Bounds on the spin states of a linear trimer of face-sharing t₂g ions with three electrons

The cluster has nine orbitals and three electrons, with model parameters in eV:
- ions A, B and C: orbitals a, e and e′ at ε = 0; U = 2.5, J = 0.5
Each atom has Σ εᵢnᵢ + U Σ nᵢ↑nᵢ↓, plus Kanamori's (U − 5J/2)nᵢnⱼ − 2J Sᵢ·Sⱼ + J(c†ᵢ↑c†ᵢ↓cⱼ↓cⱼ↑ + h.c.) for each pair of its orbitals. The hopping −t Σσ (c†ᵢσ cⱼσ + h.c.) has t = 0.2 for A(a)–B(a) and B(a)–C(a); t = −0.05 for A(e)–B(e), A(e′)–B(e′), B(e)–C(e) and B(e′)–C(e′).

E(S) is this finite model's lowest energy with total spin S. Which spin is lowest, and how much of the Hilbert space does a proof need?

Bounds are rounded outwards (lower ones down, upper ones up, after a tiny safety margin that can shift even round values). Unless stated otherwise, differences and percentages come from the printed numbers.

Write n(s) for an atom with n electrons and spin s. The atomic multiplets used below are
- A, B and C: 0(0) at 0; 1(1/2) at 0; 2(1) at 1; 2(0) at 2 and 3.5; 3(3/2) at 3; 3(1/2) at 4.5 and 5.5

Sort the states of spin S into classes by the multiplet on each atom, merging classes that differ by a symmetry of the bond pattern. If a state's parts have lengths xₖ, then ⟨H⟩ ≥ Σ fₖxₖ² − 2Σ τₖₗxₖxₗ, where fₖ is class k's atomic energy and τₖₗ, for l < k, is the norm of the hopping between two classes. So this comparison matrix's lowest eigenvalue bounds E(S) from below. H also conserves the parity of the electron count in each of {A(a), B(a), C(a)}, {A(e), B(e), C(e)} and {A(e′), B(e′), C(e′)}, so each parity sector can have its own matrix, and E(S) is at least the least of their bounds. Numerically a lowest state lies in (even, odd, even) for S = 1/2 and (odd, odd, odd) for S = 3/2. There the matrix has 14 classes for S = 1/2 and six classes for S = 3/2.

class | A B C | f | τ to earlier rows, S = 1/2 | τ to earlier rows, S = 3/2 | x² at the bound, S = 1/2 | true weight
1 | 1(1/2) 1(1/2) 1(1/2) | 0 | – | – | 0.882 | 0.919
2 | 1(1/2) 2(1) 0(0) | 1 | 0.250 to 1 | 0.222 to 1 | 0.046 | 0.021
3 | 2(1) 0(0) 1(1/2) | 1 | 0.209 to 1 | 0.288 to 1 | 0.031 | 0.031
4 | 2(1) 1(1/2) 0(0) | 1 | 0.0250 to 2, 0.200 to 3 | 0.222 to 2, 0.200 to 3 | 0.004 | 0.004
5 | 1(1/2) 2(0) 0(0) | 2 | 0.256 to 1, 0.206 to 4 | no such state | 0.015 | 0.011
6 | 2(0) 0(0) 1(1/2) | 2 | 0.271 to 1 | no such state | 0.015 | 0.010
7 | 2(0) 1(1/2) 0(0) | 2 | 0.206 to 2, 0.134 to 5, 0.200 to 6 | no such state | 0.002 | 0.0005
8 | 0(0) 3(3/2) 0(0) | 3 | no such state | 0.300 to 2 | – | –
9 | 3(3/2) 0(0) 0(0) | 3 | no such state | 0.212 to 4 | – | –
10 | 1(1/2) 2(0) 0(0) | 3.5 | 0.176 to 1, 0.146 to 4, 0.0874 to 7 | no such state | 0.002 | 0.002
11 | 2(0) 0(0) 1(1/2) | 3.5 | 0.176 to 1 | no such state | 0.002 | 0.001
12 | 2(0) 1(1/2) 0(0) | 3.5 | 0.146 to 2, 0.0874 to 5, 0.0167 to 10, 0.0500 to 11 | no such state | 0.0001 | 0.00005
13 | 0(0) 3(1/2) 0(0) | 4.5 | 0.252 to 2, 0.162 to 5 | no such state | 0.0002 | 0.0001
14 | 3(1/2) 0(0) 0(0) | 4.5 | 0.179 to 4, 0.115 to 7 | no such state | 0.00001 | <10⁻⁵
15 | 0(0) 3(1/2) 0(0) | 5.5 | 0.252 to 2, 0.151 to 5, 0.0577 to 10 | no such state | 0.0002 | 0.00007
16 | 3(1/2) 0(0) 0(0) | 5.5 | 0.179 to 4, 0.107 to 7, 0.0408 to 12 | no such state | <10⁻⁵ | <10⁻⁵

With their entries unrounded, the matrices' lowest eigenvalues are at least −0.182 and −0.128. Next, keep all states below a cut in f. Alone they give an upper bound. Keeping their coupling to the rest, whose own block is replaced by floors from its comparison matrix, gives a lower bound. For S = 1/2 the cuts keep 54 and 198 of 240 states. The last row is a verified diagonalization, and the others took 0.3 s in all.

method | E(1/2) | E(3/2)
classes by charge alone | ≥ −0.221 | ≥ −0.156
classes by multiplet | ≥ −0.218 | ≥ −0.156
classes by multiplet and parity | ≥ −0.195 | ≥ −0.128
cut at 1 eV | [−0.195, 0.001] | [−0.126, 0.001]
cut at 3 eV | [−0.118, −0.106] | [−0.095, −0.094]
all states | [−0.1174, −0.1173] | [−0.0950, −0.0949]

For S = 1/2 the multiplet bound in the sector shown misses the last row's upper end by 0.0647 eV, or 55% of |E(1/2)|, which measures the gain from hopping. Making the true state's couplings between classes all negative accounts for <0.1% of the unrounded slack; that part is interference around loops of classes. The ground state is a doublet, and the quartet is 22.3 to 22.5 meV higher. Given its upper bound, the rows down to the cut at 3 eV already exclude the other spin shown.

With every hopping scaled, the bound by multiplet and parity and a numerical eigenvector give these brackets.

factor | E(1/2) | E(3/2) | width/|E(1/2)|
0.25 | [−0.0133, −0.0075] | [−0.0083, −0.0063] | 77%
0.5 | [−0.052, −0.029] | [−0.0328, −0.0248] | 79%
1.5 | [−0.403, −0.254] | [−0.273, −0.200] | 59%
2 | [−0.655, −0.432] | [−0.455, −0.330] | 52%